Two-sided Dirac bounds for a muon bound to a uniformly charged Zr nucleus

In the continuum in three dimensions (ħ = c = 1, unit mass), the radial Dirac equations are G′ + κG/r = (1 + E − V)F and F′ − κF/r = (1 − E + V)G, with V = −0.292(3 − r²/8.41)/5.8 for r < 2.9 and −0.292/r beyond. This models a fixed nucleus with Z = 40, with rounded parameters and no other forces, and mc² is taken as 105.7 MeV. Bound the lowest level above −1 for κ = 2 (3d3/2) and κ = −4 (4f7/2). Errors are relative to the binding energy 1 − E.

Bounds are rounded outwards (lower ones down, upper ones up). Errors come from the printed numbers; those marked "under" are worst cases, rounded up.

Eliminating F shows that Q = ∫[(G′ + κG/r)²/(1 + E − V) + (1 − E + V)G²] dr vanishes on an eigenfunction. Its denominator is positive for E > −1, as V ≤ 0. Completing the square with any guess y(r) for −F/G gives Q ≥ ∫(1 + y²)(L − E)G² dr, where L = V + (1 − y² + y′ − 2κy/r)/(1 + y²). So E ≥ inf L. Since Q falls as E rises, any G with Q < 0 at a trial energy under 1 puts a level below it (Talman's minimax). Averages are taken in G². From a simple start, and with coefficients from convex optimization, each step adds the term that does best and can be rounded and proved in interval arithmetic, with near ties going to the shorter formula. A few of the others, picked by rank, are compared with it, using unrounded and uncertified optima. The tables give L at a few radii, the lower bound's error, and the time to round and prove it. Errors are measured from the middle of a validated node count's interval.

Take κ = 2 (3d3/2).
1. With y = −2.329/r + 0.045, y′ − 4y/r = 11.645/r² − 0.18/r and L ≥ 0.99507, tightest at r ≈ 30.
2. Adding r/(25 + r²) removes 98% of the error. That gain would be 97% as large with r/(2 + r) and 52% with e^(−0.02r). With y = −2.32/r + 0.04864 − 0.163r/(25 + r²), y′ − 4y/r = 11.6/r² − 0.19456/r + 0.815(15 + r²)/(25 + r²)² and L ≥ 0.9952261, tightest at r ≈ 36.
3. Adding r e^(−0.5r) removes 68% of the error. That gain would be 94% as large with e^(−0.1r) and 64% with 1/(50 + r). With y = −2.305/r + 0.0487 − 0.18107r/(25 + r²) − 0.0077r e^(−0.5r), y′ − 4y/r = 11.525/r² − 0.1948/r + 0.90535(15 + r²)/(25 + r²)² + 0.00385(6 + r)e^(−0.5r) and L ≥ 0.99522816, tightest at r ≈ 7.6, 18 and 38.
A node count gives 0.9952291117 < E < 0.9952291119.
step | L(10) | L(22) | L(34) | L(49) | L(70) | error | time
1 | 0.99769 | 0.99517 | 0.99508 | 0.99520 | 0.99536 | 3.3% | 0.1 s
2 | 0.9952532 | 0.9952295 | 0.9952262 | 0.9952281 | 0.9952343 | 0.063% | 0.2 s
3 | 0.99523794 | 0.99522866 | 0.99522827 | 0.99522905 | 0.99523295 | 0.020% | 0.3 s
G = r³ e^(−0.098r) has ⟨V⟩ ≈ −0.0095386521 and ⟨(5/r − 0.098)²/(1.9952294 − V)⟩ ≈ 0.0047680443, whose sum is below −0.0047706, so E ≤ 0.9952294 (0.0060%). G = r^2.96 e^(−0.0972r) has ⟨V⟩ ≈ −0.009588631296 and ⟨(4.96/r − 0.0972)²/(1.99522912 − V)⟩ ≈ 0.004817747788, whose sum is below −0.00477088, so E ≤ 0.99522912 (0.00017%). The Schrödinger equation gives about 0.9952631, rest mass included, which these bounds exclude even without the node count.

Take κ = −4 (4f7/2). As V ≥ −0.292/r, E ≥ √(1 − (0.292/4)²) ≥ 0.997331940729 (under 3×10⁻⁶%).
1. With y = 0.0365488 − 0.0000000442534r/(2 + r), y′ + 8y/r = 0.2923904/r − 0.0000000885068(9 + 4r)/(2 + r)² and L ≥ 0.997331940701, tightest at r ≈ 51.
A node count gives 0.9973319407 < E < 0.9973319408.
step | L(20) | L(41) | L(59) | L(83) | L(100) | error | time
1 | 0.997331941215 | 0.997331940715 | 0.997331940705 | 0.997331940734 | 0.997331940755 | under 4×10⁻⁶% | 0.1 s
G = r⁴ e^(−0.073r) has ⟨V⟩ ≈ −0.00532900000 and ⟨0.073²/(1.99733197 − V)⟩ ≈ 0.00266096232, whose sum is below −0.00266803, so E ≤ 0.99733197 (0.0011%). G = r^3.99 e^(−0.073r) has ⟨V⟩ ≈ −0.005342355886 and ⟨(0.01/r + 0.073)²/(1.99733195 − V)⟩ ≈ 0.002674296693, whose sum is below −0.00266805, so E ≤ 0.99733195 (0.00035%).

Without the node counts, the best bounds above put E(−4) − E(2) between 0.22226 and 0.22238 MeV.